Two-dimensional He in a trap: a moment bootstrap for the energy, and which identities to add

Electrons 1 and 2 move in the xy plane around a fixed nucleus of charge 2. Their distances from it are a and b, and from each other u, and ∇ acts on the coordinates of both. A harmonic trap of frequency 6 pulls both towards the nucleus. E is the ground-state energy. In atomic units
  H = −∇²/2 + V, with V = −2/a − 2/b + 1/u + 18a² + 18b².
A large variational calculation gives E ≈ −8.3575 (computed). The task is to prove a lower bound without a basis set.

The configurations are |a − b| ≤ u ≤ a + b. The cosines of the triangle's angles at 1, 2 and the nucleus are c₁ = (a² + u² − b²)/(2au), c₂ = (b² + u² − a²)/(2bu) and c = (a² + b² − u²)/(2ab). The lowest state is unique and has no nodes, so it is a function of a, b and u that is symmetric in a and b. With Δ = ∇²,
  |∇a|² = 1, |∇b|² = 1, |∇u|² = 2, ∇a·∇b = 0, ∇a·∇u = c₁, ∇b·∇u = c₂, Δa = 1/a, Δb = 1/b, Δu = 2/u.

Let ψ be the lowest state, ⟨X⟩ the mean of X with weight |ψ|², and g = ∇ ln ψ. For any function f, ⟨f(H − E)⟩ = 0, which after integrating by parts reads
  ⟨f|g|²/2 + f(V − E) − Δf/4⟩ = 0.
For any vector field Y, integrating by parts gives
  ⟨Y·g + div Y/2⟩ = 0,
where div(h∇v) = ∇h·∇v + hΔv. Here Y and ∇f must stay bounded near the charges, have no jumps, and grow at most like a power, so that no boundary term is left. The bootstrap keeps a few of these identities, forgets that they come from a wave function, and allows any probability distribution of the configuration and of g that satisfies them. The bound is the lowest energy of any allowed distribution. An identity that this distribution already satisfies can't improve it alone. One that it violates may not either, if other distributions tie with it. To prove a bound, add the identities with multipliers, so that f and Y become sums, and κ multiplies the virial theorem, ⟨|g|²/2 − V′/2⟩ = 0, where V′ is the derivative of V with respect to a dilation, which multiplies each term by its degree in length. Completing the square in g gives
  ⟨f(V − E) − κV′/2 − Δf/4 + div Y/2 − |Y|²/(2(f + κ))⟩ ≤ 0, provided that f ≥ 0 and f + κ ≥ 0.
So if the function in these brackets is nowhere negative with E₀ in place of E, then (E − E₀)⟨f⟩ ≥ 0, and E ≥ E₀. “Proved” means that this was verified rigorously for all configurations by Bernstein subdivision. Proved bounds are rounded down, and the gaps and their percentages come from the bounds and E as printed. Limits are for ε → 0⁺, and a vanishing probability can still add to a mean that is large there. The distributions are rounded, so they meet even the kept identities only to within about 3% of their terms.

Each round scans a list of 25 simple identities for single additions, taking each f with its matching Y. It also looks for groups, by adding all the identities up to some degree and, if they gain, dropping the least useful in turn. It sets aside additions that gain too little, are numerically doubtful, or would bring more than 8 new identities or 20 in all. Of the rest it keeps the one with the largest estimate of ln(old gap/new gap)/(n + 1), even if another has a better bound. Here n is the number of identities added, and the gap is to the computed E. Any other additions shown are picked afterwards, and only if their bounds are worse and don't nearly tie. The tests on the distributions also come afterwards, and play no part in the choice.

Start with (1) and (2):
  (1) f = 1: ⟨|g|²⟩/2 − 2⟨1/a⟩ − 2⟨1/b⟩ + ⟨1/u⟩ + 18⟨a²⟩ + 18⟨b²⟩ − E = 0.
  (2) Y = ∇a + ∇b: ⟨∇a·g⟩ + ⟨∇b·g⟩ + ⟨1/a⟩/2 + ⟨1/b⟩/2 = 0.
With f = 1 and Y = 4∇a + 4∇b, E ≥ −12.1 is proved, which leaves a gap of 3.7 to the computed E.
The allowed distribution with the lowest energy is about this one (computed), which no wave function has:
  probability 1 at a = 0.19, b = 0.19, u = 0.38 (in line on opposite sides of the nucleus), with g = −4∇a − 4∇b
  probability 5.5ε at a = 0.2 + ε, b = ε, u = 0.2 (electron 2 at the nucleus, in line on the same side of the nucleus), with g = −4∇a − 4∇b

Round 1. Some of the candidate identities, tested on this distribution with E = −12.1:
  (3) Y = a∇u + b∇u: ⟨(a + b)∇u·g⟩ + ⟨c₁ + c₂⟩/2 + ⟨a/u⟩ + ⟨b/u⟩ = 0.
    Here the left side is −3.04 + 1.00 + 0.50 + 0.50 ≈ −1.04.
  (4) Y = ∇u: ⟨∇u·g⟩ + ⟨1/u⟩ = 0.
    Here the left side is −8.00 + 2.63 ≈ −5.37.
Adding identities to those kept so far would give (computed):
  (3): no gain (meaning under about 1% of what is left to gain)
  (4): E ≥ −11.1
Keep (4). With f = 1 and Y = 4.1∇a + 4.1∇b − 0.24∇u, E ≥ −11.1 is proved, which leaves a gap of 2.7.
The allowed distribution with the lowest energy is about this one (computed), which no wave function has:
  probability 0.54 at a = 0.32, b = 0.058, u = 0.262 (in line on the same side of the nucleus), with g = −4.1∇a − 4.1∇b + 0.24∇u
  probability 0.46 at a = 0.185, b = 0.185, u = 0.37 (in line on opposite sides of the nucleus), with g = −4.1∇a − 4.1∇b + 0.24∇u

Round 2. Some of the candidate identities, tested on this distribution with E = −11.1:
  (5) Y = u∇a + u∇b: ⟨u∇a·g⟩ + ⟨u∇b·g⟩ + ⟨c₁ + c₂⟩/2 + ⟨u/a⟩/2 + ⟨u/b⟩/2 = 0.
    Here the left side is −1.20 − 1.27 + 0.46 + 0.68 + 1.68 ≈ 0.35.
  (6) Y = u∇u: ⟨u∇u·g⟩ + 2 = 0.
    Here the left side is −1.25 + 2.00 ≈ 0.75.
  (7) Y = a∇a + b∇b: ⟨a∇a·g⟩ + ⟨b∇b·g⟩ + 2 = 0.
    Here the left side is −1.00 − 0.46 + 2.00 ≈ 0.54.
  (8) Y = a∇b + b∇a: ⟨b∇a·g⟩ + ⟨a∇b·g⟩ + ⟨a/b⟩/2 + ⟨b/a⟩/2 = 0.
    Here the left side is −0.45 − 1.08 + 1.72 + 0.28 ≈ 0.47.
  (9) The virial theorem, from ⟨[H, G]⟩ = 0 for the generator G of dilations: ⟨|g|²⟩/2 − ⟨1/a⟩ − ⟨1/b⟩ + ⟨1/u⟩/2 − 18⟨a²⟩ − 18⟨b²⟩ = 0.
    Here the left side is 16.0 − 4.2 − 11.8 + 1.7 − 1.3 − 0.3 ≈ 0.1.
  (3) as above.
    Here the left side is −1.22 + 0.46 + 0.89 + 0.35 ≈ 0.48.
Adding identities to those kept so far would give (computed):
  (5): E ≥ −10.95
  (8): E ≥ −10.89
  (9): no gain
  (5), (6), (7) and (8): E ≥ −9.91
  (3): E ≥ −10.84
Keep (5), (6), (7) and (8). Leaving one of them out would give, for example (computed):
  (5), (6) and (7) alone: E ≥ −10.38
  (5), (6) and (8) alone: E ≥ −10.38
With f = 1 and Y = (4 + 1.2a + b − u)∇a + (4 + a + 1.2b − u)∇b + (0.9u − 0.61)∇u, E ≥ −9.92 is proved, which leaves a gap of 1.6.
The allowed distribution with the lowest energy is about this one (computed), which no wave function has:
  probability 0.51 at a = 0.26, b = 0.26, u = 0.52 (in line on opposite sides of the nucleus), with g = −4.05∇a − 4.05∇b + 0.14∇u
  probability 0.49 at a = 0.33, b = 0.14, u = 0.19 (in line on the same side of the nucleus), with g = −4.35∇a − 4.31∇b + 0.44∇u
  probability 6.1ε at a = 0.1 + ε, b = ε, u = 0.1 (electron 2 at the nucleus, in line on the same side of the nucleus), with g = −4.02∇a − 4∇b + 0.52∇u
  probability 1.5ε at a = 0.8 + ε, b = ε, u = 0.8 (electron 2 at the nucleus, in line on the same side of the nucleus), with g = −4.16∇a − 4∇b − 0.11∇u

Round 3. Some of the candidate identities, tested on this distribution with E = −9.92:
  (9) as above.
    Here the left side is 17.1 − 3.4 − 13.1 + 1.8 − 1.6 − 0.8 ≈ 0.0.
  (10) f = a² + b²: ⟨(a² + b²)|g|²⟩/2 − 2 − 2⟨a²/b⟩ + ⟨a²/u⟩ − 2⟨a⟩ − 2⟨b²/a⟩ + ⟨b²/u⟩ − 2⟨b⟩ + 18⟨a⁴⟩ + 36⟨a²b²⟩ + 18⟨b⁴⟩ − E⟨a² + b²⟩ = 0.
    Here the left side is 2.25 − 2.00 − 3.07 + 0.35 − 0.59 − 0.32 + 0.12 − 0.40 + 0.15 + 0.12 + 0.05 + 1.31 ≈ −2.03.
  (11) Y = a²∇b + b²∇a: ⟨b²∇a·g⟩ + ⟨a²∇b·g⟩ + ⟨a²/b⟩/2 + ⟨b²/a⟩/2 = 0.
    Here the left side is −0.172 − 0.388 + 0.767 + 0.081 ≈ 0.288.
  (12) Y = a²∇a + b²∇b: ⟨a²∇a·g⟩ + ⟨b²∇b·g⟩ + 3⟨a⟩/2 + 3⟨b⟩/2 = 0.
    Here the left side is −0.343 − 0.180 + 0.441 + 0.302 ≈ 0.220.
  (3) as above.
    Here the left side is −1.88 + 0.51 + 1.11 + 0.62 ≈ 0.36.
  (13) f = a + b: ⟨(a + b)|g|²⟩/2 − ⟨1/a⟩/4 − ⟨1/b⟩/4 − 4 − 2⟨a/b⟩ + ⟨a/u⟩ − 2⟨b/a⟩ + ⟨b/u⟩ + 18⟨a³⟩ + 18⟨a²b⟩ + 18⟨ab²⟩ + 18⟨b³⟩ − E⟨a + b⟩ = 0.
    Here the left side is 8.41 − 0.86 − 3.27 − 4.00 − 6.95 + 1.11 − 1.44 + 0.62 + 0.48 + 0.30 + 0.22 + 0.19 + 4.92 ≈ −0.27.
Adding identities to those kept so far would give (computed):
  (9): no gain
  (3): E ≥ −9.72
  (10), (11) and (12): E ≥ −9.18
  (13): no gain
Keep (10), (11) and (12). Leaving one of them out would give, for example (computed):
  (10) and (11) alone: no gain
  (10) and (12) alone: no gain
With f = 1 + 0.75a² + 0.75b² and Y = (4.01 + 0.8a + 1.5b − 1.44u + 8a² + 3b²)∇a + (4.01 + 1.5a + 0.8b − 1.44u + 3a² + 8b²)∇b + (1.1u − 0.66)∇u, E ≥ −9.21 is proved, which leaves a gap of 0.85.
The allowed distribution with the lowest energy is about this one (computed), which no wave function has:
  probability 0.351 at a = 0.207, b = 0.037, u = 0.17 (in line on the same side of the nucleus), with g = −4.19∇a − 4.11∇b + 0.46∇u
  probability 0.27 at a = 0.4685, b = 0.1125, u = 0.581 (in line on opposite sides of the nucleus), with g = −4.69∇a − 4.03∇b + 0.018∇u
  probability 0.17 at a = 0.19, b = 0.19, u = 0.38 (in line on opposite sides of the nucleus), with g = −4.08∇a − 4.08∇b + 0.23∇u
  probability 0.15 at a = 0.5, b = 0.3, u = 0.2 (in line on the same side of the nucleus), with g = −5.45∇a − 4.93∇b + 0.35∇u
  probability 0.059 at a = 0.205, b = 0.175, u = 0.38 (in line on opposite sides of the nucleus), with g = −4.09∇a − 4.06∇b + 0.23∇u
  probability 0.00015ε at a = 30 + ε, b = ε, u = 30 (electron 2 at the nucleus, in line on the same side of the nucleus), with g = −10.6∇a − 4∇b − 0.048∇u

Round 4. Some of the candidate identities, tested on this distribution with E = −9.21:
  (14) Y = ab∇a + ab∇b: ⟨ab∇a·g⟩ + ⟨ab∇b·g⟩ + ⟨a⟩ + ⟨b⟩ = 0.
    Here the left side is −0.223 − 0.220 + 0.319 + 0.131 ≈ 0.007.
  (15) f = u: ⟨u|g|²⟩/2 − ⟨1/u⟩/2 + 1 − 2⟨u/a⟩ − 2⟨u/b⟩ + 18⟨a²u⟩ + 18⟨b²u⟩ − E⟨u⟩ = 0.
    Here the left side is 6.11 − 1.94 + 1.00 − 2.26 − 7.16 + 0.86 + 0.14 + 3.07 ≈ −0.18.
  (16) Y = u²∇a + u²∇b: ⟨u²∇a·g⟩ + ⟨u²∇b·g⟩ + ⟨u²/a⟩/2 + ⟨u²/b⟩/2 + ⟨u(c₁ + c₂)⟩ = 0.
    Here the left side is −0.622 − 0.571 + 0.213 + 0.709 + 0.488 ≈ 0.217.
  (17) Y = u²∇u: ⟨u²∇u·g⟩ + 3⟨u⟩ = 0.
    Here the left side is −1.04 + 1.00 ≈ −0.04.
  (9) as above.
    Here the left side is 18.7 − 3.8 − 13.6 + 1.9 − 2.2 − 0.5 ≈ 0.5.
Adding identities to those kept so far would give (computed):
  (14): no gain
  (15): no gain
  (16) and (17): E ≥ −8.79
  (16): E ≥ −9.12
  (17): no gain
  (9): E ≥ −9.15
Keep (16) and (17). With f = 1 + 0.94a² + 0.94b² and Y = (4.064 + 1.03a + 2.43b − 2.8u + 9a² + 2b² + 2.3u²)∇a + (4.064 + 2.43a + 1.03b − 2.8u + 2a² + 9b² + 2.3u²)∇b + (−0.928 + 2.6u − 2.2u²)∇u, E ≥ −8.81 is proved, which leaves a gap of 0.45.
The allowed distribution with the lowest energy is about this one (computed), which no wave function has:
  probability 0.409 at a = 0.168, b = 0.168, u = 0.336 (in line on opposite sides of the nucleus), with g = −4.06∇a − 4.06∇b + 0.29∇u
  probability 0.22 at a = 0.17, b = 0.04, u = 0.13 (in line on the same side of the nucleus), with g = −4.16∇a − 4.15∇b + 0.61∇u
  probability 0.19 at a = 0.506, b = 0.264, u = 0.661 (115° apart as seen from the nucleus), with g = −5.22∇a − 4.49∇b + 0.13∇u
  probability 0.14 at a = 0.38, b = 0.23, u = 0.15 (in line on the same side of the nucleus), with g = −5.1∇a − 4.74∇b + 0.5∇u
  probability 0.041 at a = 0.712, b = 0.064, u = 0.648 (in line on the same side of the nucleus), with g = −5.86∇a − 4.1∇b + 0.11∇u
  probability 2.6ε at a = 0.35 + ε, b = ε, u = 0.35 (electron 2 at the nucleus, in line on the same side of the nucleus), with g = −4.33∇a − 4∇b + 0.26∇u

Round 5. Some of the candidate identities, tested on this distribution with E = −8.81:
  (15) as above.
    Here the left side is 6.49 − 2.10 + 1.00 − 2.65 − 6.85 + 0.96 + 0.25 + 2.99 ≈ 0.09.
  (9) as above.
    Here the left side is 18.4 − 4.5 − 12.5 + 2.1 − 1.9 − 0.6 ≈ 1.0.
  (18) Y = au∇b + bu∇a: ⟨bu∇a·g⟩ + ⟨au∇b·g⟩ + ⟨au/b⟩/2 + ⟨bu/a⟩/2 + ⟨ac₂⟩/2 + ⟨bc₁⟩/2 = 0.
    Here the left side is −0.292 − 0.511 + 0.574 + 0.112 + 0.009 + 0.080 ≈ −0.028.
  (13) as above.
    Here the left side is 8.97 − 1.13 − 3.13 − 4.00 − 6.61 + 1.04 − 1.30 + 0.57 + 0.90 + 0.38 + 0.21 + 0.13 + 3.94 ≈ −0.03.
  (19) f = u²: ⟨u²|g|²⟩/2 − 2 − 2⟨u²/a⟩ − 2⟨u²/b⟩ + ⟨u⟩ + 18⟨a²u²⟩ + 18⟨b²u²⟩ − E⟨u²⟩ = 0.
    Here the left side is 3.12 − 2.00 − 0.99 − 2.57 + 0.34 + 0.57 + 0.13 + 1.35 ≈ −0.05.
Adding identities to those kept so far would give (computed):
  (18): E ≥ −8.73
  (13): no gain
  (9), (15) and (19): E ≥ −8.69
  (9): E ≥ −8.74
Keep (9), (15) and (19). Leaving one of them out would give, for example (computed):
  (9) and (15) alone: E ≥ −8.73
  (15) and (19) alone: E ≥ −8.75
With f = 1 + 0.6u + 1.42a² + 1.42b² − 0.7u², Y = (4.321 + 1.34a + 2.93b − 0.85u + 12a² + 3.5b² − 0.2u²)∇a + (4.321 + 2.93a + 1.34b − 0.85u + 3.5a² + 12b² − 0.2u²)∇b + (−0.76 + 1.98u − 2u²)∇u and κ = 0.13, E ≥ −8.71 is proved, which leaves a gap of 0.35.
One more round was tried, but did not end in a better proved bound.

With 15 identities, the gap is 9.4% of the first one.